Density-matrix conditions for cyclopropenone in the Hubbard model

The molecule is C₃H₂O, with the SMILES O=C1C=C1. Its four heavy atoms, numbered in that order, have one π orbital each, and the four bonds are 1–2–3–4 and 2–4. The Hamiltonian is H = −t Σ hᵢⱼ + Σ εᵢnᵢ + U Σ nᵢ↑nᵢ↓, where hᵢⱼ = Σσ (c†ᵢσ cⱼσ + h.c.) hops along a bond. Here t = 1 and U = 2, so energies are in units of t. The site energy εᵢ is −1 on oxygen 1, and 0 elsewhere.

We bound E₀, the lowest energy of this finite lattice model with four π electrons and any spin, by minimizing ⟨H⟩ under conditions that every two-electron density matrix obeys. The dual solutions are verified in interval arithmetic.

Bounds are rounded outwards (lower ones down, upper ones up). Gaps, gains and their percentages come from the printed numbers, and those marked ≤ are rounded up.

The Hückel levels are −2.303, −1, 1 and 1.303, so four free electrons close a shell below a gap of 2.000. The best determinant found gives E₀ ≤ −4.3068 and a numerical eigenvector of spin 0 over 36 determinants gives E₀ ≤ −4.5254, a correlation energy of 0.2186.

Averaged over spin rotations and the symmetry (3↔4), the one- and two-electron density matrices have 53 distinct entries, which fix ⟨H⟩ and are tied by ⟨Σnᵢ⟩ = 4 and ⟨c†c(Σnᵢ − 4)⟩ = 0. Condition D asks for ⟨A†A⟩ ≥ 0 for every combination A of products cc, which gives blocks of 10 singlet and 6 triplet pairs. Alone, it lets all 6 electron pairs take the ground state of two electrons with the one-body terms divided by 3. That energy is at least −1.2818 for a singlet and −1.1010 for a triplet, so E₀ ≥ 6×(−1.2818) = −7.6908. This puts 3.58 electrons in one orbital.

Q does the same for c†c†, and G for c†c less a constant, with 16 charge and 16 spin operators. T1 and T2 ask for ⟨A†A + AA†⟩ ≥ 0 with A made of ccc or of c†cc, in which three-electron terms cancel; T2 has 64 spin-½ and 24 spin-3/2 operators. Symmetry splits the blocks further.

conditions | largest block | seconds | E₀ ≥ | gap/correlation energy
DQ | 7 | 0.03 | −4.735 | 96%
DG | 10 | 0.05 | −4.5671 | 19%
DQG | 10 | 0.06 | −4.5391 | 6.3%
DQG + T1 | 11 | 0.09 | −4.5257 | 0.14%
DQG + T2 terms within a bond | 18 | 0.08 | −4.5371 | 5.4%
DQG + T2 terms on any two atoms | 24 | 0.1 | −4.5278 | 1.1%
DQG + T1 + T2 | 36 | 0.2 | −4.5255 | ≤0.05%

The optima found violate the missing conditions by these lowest eigenvalues, for A with a unit vector of coefficients over distinct products of spin orbitals.

optimum | Q (singlet, triplet) | G (charge, spin) | T1 (spin ½, 3/2) | T2 (spin ½, 3/2)
D | −0.94, −0.94 | −0.79, −3.6 | −0.98, −0.98 | −3.6, −3.6
DQ | imposed | −0.055, −0.057 | −0.029, −0.029 | −0.10, −0.057
DG | −0.029, −0.0024 | imposed | −0.025, −0.011 | −0.039, −0.018
DQG | imposed | imposed | −0.0045, −0.0019 | −0.0081, −0.0055
DQG + T1 | imposed | imposed | imposed | −0.00011, ≈ 0

A most violated T2 operator at the DQG optimum has 2%, 81% and 17% of its weight on one, two and three atoms. Of the 0.0136 that T1 and T2 gain together, T1 alone brings 99% and T2 within bonds 15%. Taking one block out of DQG lowers its unrounded bound by 0.057 for G's spin block, 0.026 for Q's singlets, 0.014 for D's singlets and 0.001 for G's charge block, and by under 0.001 for D's triplets or Q's triplets. Some of the uncertified optimal moments compare with the symmetry-averaged trial state's as follows.

moment | DQ | DQG | all five | trial state
⟨n₁⟩ | 1.415 | 1.489 | 1.491 | 1.491
⟨n₂⟩ | 0.880 | 0.843 | 0.843 | 0.843
⟨n₃⟩ | 0.852 | 0.834 | 0.833 | 0.833
⟨n₁↑n₁↓⟩ | 0.426 | 0.516 | 0.518 | 0.518
⟨n₂↑n₂↓⟩ | 0.093 | 0.120 | 0.130 | 0.130
⟨n₃↑n₃↓⟩ | 0.079 | 0.103 | 0.106 | 0.106
⟨h₁₂⟩ | 1.497 | 1.452 | 1.469 | 1.469
⟨h₂₃⟩ | 0.793 | 0.869 | 0.864 | 0.864
⟨h₃₄⟩ | 1.589 | 1.543 | 1.557 | 1.557
⟨S₁·S₂⟩ | −0.434 | −0.280 | −0.278 | −0.278
⟨S₂·S₃⟩ | −0.086 | −0.088 | −0.080 | −0.080
⟨S₃·S₄⟩ | −0.482 | −0.354 | −0.355 | −0.355
natural occupation 1 | 1.943 | 1.964 | 1.971 | 1.971
natural occupation 2 | 1.943 | 1.937 | 1.943 | 1.943
natural occupation 3 | 0.057 | 0.063 | 0.055 | 0.055
natural occupation 4 | 0.057 | 0.035 | 0.031 | 0.031

As the electron number N varies, the first three rungs give these lower bounds. A dash marks a correlation energy that is too small to divide by.

N | best determinant | trial spin | E₀ ≤ | DQ | DG | DQG | last gap/correlation energy
2 | −4.08080 | 0 | −4.20507 | −4.20508 | −4.20508 | −4.20508 | ≤0.01%
3 | −4.739 | 1/2 | −4.865 | −4.955 | −4.889 | −4.879 | 11%
4 | −4.3068 | 0 | −4.5254 | −4.735 | −4.5671 | −4.5391 | 6.3%
5 | −2.580 | 1/2 | −2.705 | −2.793 | −2.869 | −2.731 | 21%
6 | −0.302 | 1 | −0.302 | −0.303 | −0.493 | −0.303 | –